The spin of five strongly repelling electrons on a complete bipartite graph of 2 and 4 sites

The six sites have one orbital each, and the eight bonds are 2–3, 1–3, 1–4, 1–5, 1–6, 2–4, 2–5 and 2–6. The Hamiltonian is H = −t Σ hᵢⱼ + U Σ nᵢ↑nᵢ↓, where hᵢⱼ = Σσ (c†ᵢσ cⱼσ + h.c.) hops along a bond. Here t = 1, so energies are in units of t.

This finite Hubbard model holds five electrons, and E(S) is its lowest energy with total spin S. Which spin does the ground state have at large U, and from which U on can that be proved?

Each U that suffices for the proof is rounded up, and any U up to which a trial state wins is rounded down. Ratios come from the printed numbers.

The one-electron levels are ±2.82843 and 0 (four times). The fully polarized state fills the lowest five, for an energy of −2.8284 at any U. There is one hole, and the product of the matrix elements −t is positive around every loop, so Nagaoka's theorem puts that state among the lowest at U = ∞. Let T be the hopping, P project on states with no doubly occupied site, and Q = 1 − P. At U = ∞ only PTP is left.

S | multiplets in P | in Q | lowest of T | lowest of PTP
1/2 | 30 | 180 | −5.6569 | −2.4495
3/2 | 24 | 60 | −5.6569 | −2.6458
5/2 | 6 | 0 | −2.8284 | −2.8284

The sextet wins at U = ∞, and since that state feels no repulsion, its energy E* ≈ −2.8284 is an upper bound at every U. For another spin, let γ be the height of PTP above E*, and κ the depth of T below E*, so that Q(H − E*)Q ≥ U − κ. With B = QTP, the Schur complement shows that this spin lies above E* once U > κ + ‖B(PTP − E*)⁻¹B†‖, and more crudely once U > κ + ‖B‖²/γ. For S = 3/2 the crude value is about 2.8285 + 15.00/0.1826. Keeping all of QHQ gives the exact U at which the spin passes E*. Each value is rounded up and verified (0.05 s in all), and covers every larger U.

S | κ | γ | ‖B‖² | U that suffices: crude | with the resolvent | with all of QHQ
1/2 | 2.8285 | 0.3789 | 18.93 | 52.8 | 24.9 | 20.6
3/2 | 2.8285 | 0.1826 | 15.00 | 85.0 | 28.7 | 24.8

So the ground state is a sextet for every U ≥ 24.8. The crude test asks for 3.4 times that, and the resolvent for 1.16 times. A trial state with S = 3/2 beats E* at U = 24.7 and below. Uncertified values of E(S) − E*, for the spins that depend on U, are:

U | S = 1/2 | S = 3/2
1 | −2.223 | −2.307
2 | −1.758 | −1.867
5 | −0.921 | −0.973
10 | −0.364 | −0.303
20 | −0.010 | −0.044
50 | 0.220 | 0.093
100 | 0.299 | 0.138

Other electron numbers N < 6 go the same way.

N | E* | other S | κ | γ | ‖B‖² | U with the resolvent | with all of QHQ
2 | −4.4721 (S = 0) | 1 | −1.6437 | 1.6437 | 0.00 | 0 | 0
3 | −4.0791 (S = 1/2) | 3/2 | −1.2507 | 1.2507 | 0.00 | 0 | 0
4 | −3.7417 (S = 0) | 1 | 1.9152 | 0.1717 | 13.66 | 37.1 | 32.7
4 | the same | 2 | −0.9133 | 0.9133 | 0.00 | 0 | 0